Lowest energy at 2 flux quanta per cell in a rectangular lattice with plane group p2mg

A spinless charge in the infinite plane has H = (−i∇ − A)² + V, with

V = −0.2 C₁ − 0.2 C₂
C₁ = cos y
C₂ = sin x sin 2y

The coordinates are the phases bᵢ·r of the cell's reciprocal basis, so ∇² = ∂x² + 1.5∂y², with energies in units of ħ²b₁²/2m. Reciprocal vectors G = (h, j) have integer entries, and |G|² = h² + 1.5j². Lengths are in units of 1/b₁. The field B = curl A is uniform, and B times the cell's area is 2π × 2. Bound the bottom E₀ of the spectrum.

Bounds are rounded outwards (lower ones down, upper ones up) unless marked ≈, and the factors exp(−X/2) and √(1 − exp(−X)) below are rounded up. Percentages come from the printed numbers.

The cell's area is 4π²/√1.5, so B ≈ 0.3898484, and without V the Landau levels are (2n + 1)B. Term by term V ≥ −(0.2×1 + 0.2×1) = −0.4, and subdividing the cell proves V ≥ v = −0.353. Hence E₀ ≥ B + v ≥ 0.0368. By the diamagnetic inequality, E₀ is also at least its value with no field, which plane waves put above −0.0147. To mix the two, let K = (−i∇ − A)² ≥ B and write H = 0.8K + (0.2K + V). The bracket is at least the bottom of −0.2∇² + V, which plane waves put above −0.0655. So E₀ ≥ 0.8B − 0.0655 ≥ 0.2463, better than either.

Let P project on the lowest Landau level. It turns a wave exp(iG·r) into exp(−X/2) times a unitary, with X = |G|²/2B. These are the waves of V and V²:

wave | G² | sum of coefficients' sizes ≤ | X | exp(−X/2) ≤
C₁ | 1.5 | 1 | 1.924 | 0.383
C₂ | 7 | 1 | 8.98 | 0.012
C₃ = sin x sin y | 2.5 | 1 | 3.206 | 0.202
C₄ = cos 2x | 4 | 1 | 5.13 | 0.077
C₅ = cos 2y | 6 | 1 | 7.70 | 0.022
C₆ = sin x sin 3y | 14.5 | 1 | 18.6 | 0.001
C₇ = cos 4y | 24 | 1 | 30.8 | 0.001
C₈ = cos 2x cos 4y | 28 | 1 | 35.9 | 0.001

So ‖PVP‖ ≤ 0.2×0.383 + 0.2×0.012 = 0.079. Each wave leaks out of the level with amplitude √(1 − exp(−X)), so the squared coupling to higher levels is at most (0.2×0.925 + 0.2×1)² ≤ 0.1483. It's also at most ‖PV²P‖, and
V² = 0.03 + 0.04 C₃ − 0.01 C₄ + 0.02 C₅ + 0.04 C₆ − 0.01 C₇ + 0.01 C₈
makes that at most 0.03 + 0.04×0.202 + 0.01×0.077 + 0.02×0.022 + 0.04×0.001 + 0.01×0.001 + 0.01×0.001 ≤ 0.0394. The two blocks of H are at least B − 0.079 ≥ 0.31084 and 3B + v ≥ 0.81654. The 2×2 matrix with that diagonal and squared coupling 0.0394 gives E₀ ≥ 0.2422, which is no improvement. From above, the level's Gaussian state damps each wave by exp(−X). Centred at (0, 0)π, where C₁ ≈ 1.00 and C₂ ≈ 0, it gives E₀ ≤ 0.3607.

The unitaries for (1, 0) and (0, 1) commute up to exp(±2πi × 1/2), so they reduce to 2×2 clock and shift matrices, times phases exp(iθ₁) and exp(iθ₂). Now let P keep N levels. At each θ, Ritz's method gives an upper bound. Any E < (2N + 1)B + v is a lower one if no eigenvalue falls below it on subtracting [PV²P − (PVP)²]/[(2N + 1)B + v − E] (Schur). The best state's energy is stationary in θ, so a grid of half-spacing δ misses it by at most ½Σ|V(G)|(|h| + |j|)²δ² ≈ 1.00δ², an allowance that the lower bounds include.

N | (2N + 1)B + v | E₀ ≥ | E₀ ≤ | width/(B − E₀) | allowance for θ | time
1 | 0.82 | 0.2664 | 0.3135 | 55% | 0.00085 | 0.8 s
2 | 1.60 | 0.2936 | 0.3134 | 23% | 9.4×10⁻⁵ | 2.0 s
4 | 3.16 | 0.3017 | 0.3070 | 6.2% | 9.4×10⁻⁵ | 2.8 s
8 | 6.27 | 0.3038 | 0.3050 | 1.4% | 9.4×10⁻⁵ | 3.4 s
32 | 24.99 | 0.304082 | 0.304177 | 0.11% | 9.4×10⁻⁵ | 14 s

So 0.304082 ≤ E₀ ≤ 0.304177, and the lattice lowers the energy by between 0.085671 and 0.085767. The lowest level's upper bound alone finds 89% of the proved 0.085671. At other fields:

flux quanta | B | E₀ | B − E₀
0 | 0 | [−0.0147, −0.0146] | [0.0146, 0.0147]
1 | 0.19492 | [0.1464, 0.1502] | [0.0447, 0.0486]
2 | 0.3898484 | [0.304082, 0.304177] | [0.085671, 0.085767]
4 | 0.779697 | [0.6494, 0.6497] | [0.1299, 0.1303]